Weighted cluster bounds for the t–J model on the triangular lattice at n = 2/5

Spin-½ electrons move on an infinite two-dimensional lattice, and the operators c are projected so that no site is doubly occupied. The bond vectors, in the lattice basis, are (1,0), (0,1), (1,1). Each site has six bonds.

  H = Σ_bonds [−t T_ij + J(S_i·S_j − (1/4) n_i n_j)],

with T_ij = Σ_σ (c†_iσ c_jσ + h.c.), n_i = n_i↑ + n_i↓ and S_i the spin at i. Here t = −1 and J = 0.5. There are n = 2/5 electrons per site, and e is the ground-state energy per site. How well do clusters of 2 to 10 sites bound e from below?

Bounds are rounded outwards (lower ones down, upper ones up), and a tiny safety margin can shift even round values. Unless stated otherwise, gaps and percentages come from the printed numbers.

Single bonds. First write H as a sum of two-site operators h.
  3 per cell: h = T_12 + 0.5 S_1·S_2 − 0.125 n_1 n_2. With N = 0 to 2 electrons the lowest levels are 0, −1 and −0.5.
A bond holds N = 4/5 on average, and the cheapest mixture has N = 0 and 1, with weights 1/5 and 4/5, so e ≥ 3 × [1/5 × (0) + 4/5 × (−1)] = −2.4000.

Upper bounds come from trial states. Uncorrelated sites, filled at random, have energy −0.06. A Fermi sea with one fixed spin direction on each site (a net spin of 0.20 per site) gives e ≤ −0.8724. Separate strips holding 5/6 of the bonds, in matrix-product states of bond dimension 50, give e ≤ −0.8108. A gap is the distance from a lower bound to −0.8724, relative to the energy −0.06 + 0.8724 = 0.8124 gained over the uncorrelated sites.

Anderson's clusters. Averaging a ground state over the lattice's symmetries keeps its energy and gives equivalent terms equal means. So if a cluster operator h has the same total coefficient, for each type of term, as one cell of H − μ Σ n_i, then e − 0.4μ = ⟨h⟩, which is at least the lowest level λ of h over all sectors of particle number and Sᶻ. Each bound has its own best μ, and a cluster's means refer to a mixture of the lowest states of h with the right density. The table gives the lower bound on e when each total is shared equally, and when the shares are optimized. Sites are named by position, so 10 is the site at (1,0).
row | sites | shape | bonds | largest sector | equal weights | optimized | gap | seconds
(a) | 00 01 11 | triangle | 3 | 6 | −1.2001 | −1.2001 | 40% | <0.1
(b) | 00 01 10 11 | two triangles | 5 | 12 | −1.3621 | −1.2001 | 40% | <0.1
(c) | 00 01 02 11 12 | three triangles | 7 | 30 | −1.3247 | −1.1482 | 34% | 0.1
(d) | 00 01 02 11 12 22 | four triangles | 9 | 90 | −1.2435 | −1.1473 | 34% | 0.1
(e) | 00 01 10 11 12 21 | four triangles | 9 | 90 | −1.2715 | −1.1277 | 31% | 0.2
(f) | 00 01 10 11 12 21 22 | six triangles | 12 | 210 | −1.2211 | −1.1126 | 30% | 0.2
(g) | 00 01 02 10 11 12 21 22 | seven triangles | 14 | 560 | −1.1990 | −1.0786 | 25% | 1
(h) | 00 01 02 10 11 12 21 22 23 | eight triangles | 16 | 1680 | −1.1851 | −1.0639 | 24% | 4
(i) | 00 01 02 10 11 12 13 21 22 23 | ten triangles | 19 | 4200 | −1.1582 | −1.0508 | 22% | 6
With equal weights (b), (c), (d), (e) and (f) each lose to some smaller cluster. Optimized, (c) with 5 sites beats every equal-weight row.

Number the sites as listed, from 1. Row (b) has bonds 12 13 14 24 34. Its optimized weights, at μ = −2.9, round to
  h = 2.01(T_12 + T_13 + T_24 + T_34)/4 + 0.99 T_14 + 1.2(S_1·S_2 + S_1·S_3 + S_2·S_4 + S_3·S_4)/4 + 0.3 S_1·S_4 − 0.3(n_1 n_2 + n_1 n_3 + n_2 n_4 + n_3 n_4)/4 − 0.075 n_1 n_4 + 1.97(n_1 + n_4)/2 + 0.93(n_2 + n_3)/2.
With 0, 1, 2, … electrons the lowest levels are about 0.000, −0.037, −0.042, 0.32, 2.00. The proved minimum gives e ≥ −0.0421 − 2.9 × 0.4 = −1.2021. A separate certificate, not shown, has less rounded coefficients, and its own minimum over all particle numbers gives −1.2001.

Row (d) has bonds 12 14 23 24 25 35 45 46 56. Its optimized weights, at μ = −2.11, round to
  h = 1.18(T_12 + T_14 + T_23 + T_35 + T_46 + T_56)/6 + 1.82(T_24 + T_25 + T_45)/3 + 0.69(S_1·S_2 + S_1·S_4 + S_2·S_3 + S_3·S_5 + S_4·S_6 + S_5·S_6)/6 + 0.81(S_2·S_4 + S_2·S_5 + S_4·S_5)/3 − 0.175(n_1 n_2 + n_1 n_4 + n_2 n_3 + n_3 n_5 + n_4 n_6 + n_5 n_6)/6 − 0.2(n_2 n_4 + n_2 n_5 + n_4 n_5)/3 + 0.25(n_1 + n_3 + n_6)/3 + 1.86(n_2 + n_4 + n_5)/3.
The levels are about 0.00, −0.15, −0.303, −0.304, −0.22, −0.07, 1.36. The proved minimum gives e ≥ −0.3040 − 2.11 × 0.4 = −1.1480. A separate certificate with less rounded coefficients gives −1.1473.

Row (e) has bonds 12 13 14 24 25 34 36 45 46. Its optimized weights, at μ = −2.31, round to
  h = 0.76(T_12 + T_13)/2 + 0.61 T_14 + 0.91(T_24 + T_34)/2 + 0.41(T_25 + T_36)/2 + 0.31(T_45 + T_46)/2 − 0.05(S_1·S_2 + S_1·S_3)/2 + 0.69 S_1·S_4 + 0.64(S_2·S_4 + S_3·S_4)/2 − 0.08(S_2·S_5 + S_3·S_6)/2 + 0.3(S_4·S_5 + S_4·S_6)/2 + 0.06(n_1 n_2 + n_1 n_3)/2 − 0.14 n_1 n_4 − 0.19(n_2 n_4 + n_3 n_4)/2 − 0.025(n_2 n_5 + n_3 n_6)/2 − 0.08(n_4 n_5 + n_4 n_6)/2 + 0.44 n_1 + 0.74(n_2 + n_3)/2 + 0.88 n_4 + 0.25(n_5 + n_6)/2.
The levels are about 0.00, −0.205, −0.207, −0.203, −0.09, 0.34, 1.26. The proved minimum gives e ≥ −0.2071 − 2.31 × 0.4 = −1.1311. A separate certificate with less rounded coefficients gives −1.1277.

Row (f) has bonds 12 13 14 24 25 34 36 45 46 47 57 67. In its certificate, at μ = −2.39, h is the sum over rows of the coefficient times the average of the operators.
operators | equal share | mean at equal shares (uncertified) | optimized coefficient, rounded
T_ij, total 3:
  T_12, T_13, T_25, T_36, T_57, T_67 | 1/2 | −0.43 | 1.08
  T_14, T_24, T_34, T_45, T_46, T_47 | 1/2 | −0.34 | 1.92
S_i·S_j, total 1.5:
  S_1·S_2, S_1·S_3, S_2·S_5, S_3·S_6, S_5·S_7, S_6·S_7 | 1/2 | −0.01 | 0.53
  S_1·S_4, S_2·S_4, S_3·S_4, S_4·S_5, S_4·S_6, S_4·S_7 | 1/2 | 0.01 | 0.97
n_i n_j, total −0.375:
  n_1 n_2, n_1 n_3, n_2 n_5, n_3 n_6, n_5 n_7, n_6 n_7 | 1/2 | 0.07 | −0.18
  n_1 n_4, n_2 n_4, n_3 n_4, n_4 n_5, n_4 n_6, n_4 n_7 | 1/2 | 0.22 | −0.195
n_i, total 2.39:
  n_1, n_2, n_3, n_5, n_6, n_7 | 6/7 | 0.35 | 1.5
  n_4 | 1/7 | 0.71 | 0.89
The levels are about 0.00, −0.110, −0.157, −0.157, −0.02, 0.17, 0.55, 1.67. The proved minimum gives e ≥ −0.1573 − 2.39 × 0.4 = −1.1133. A separate certificate with less rounded coefficients gives −1.1126. Equal weights let ⟨n_4⟩ exceed ⟨n_1⟩ by 0.36, and the optimum brings both to about 0.40.

Reweighting (f) gains 0.1085, or 31% of its gap at equal weights. By the unrounded bounds of separate runs, reweighting only n_i n_j gives 67% of that gain, only n_i gives 44%, only T_ij gives 35% and only S_i·S_j gives 1%. Reweighting all but n_i n_j gives over 99%, all but n_i gives 91%, all but T_ij gives 83% and all but S_i·S_j gives over 99%.

The gap 0.2402 of (f) splits among the terms of H by the difference of their uncertified means:
term | coefficient per site | mean in the bound | in the best trial state | part of the gap
T_ij | 3 | −0.3568 | −0.2908 | 0.198
S_i·S_j | 1.5 | 0.0025 | 0.0347 | 0.048
n_i n_j | −0.375 | 0.1227 | 0.1389 | −0.006

Result: −1.0508 ≤ e ≤ −0.8724, a gap of 22%. The lower bound comes from row (i), by a separate certificate that is not shown.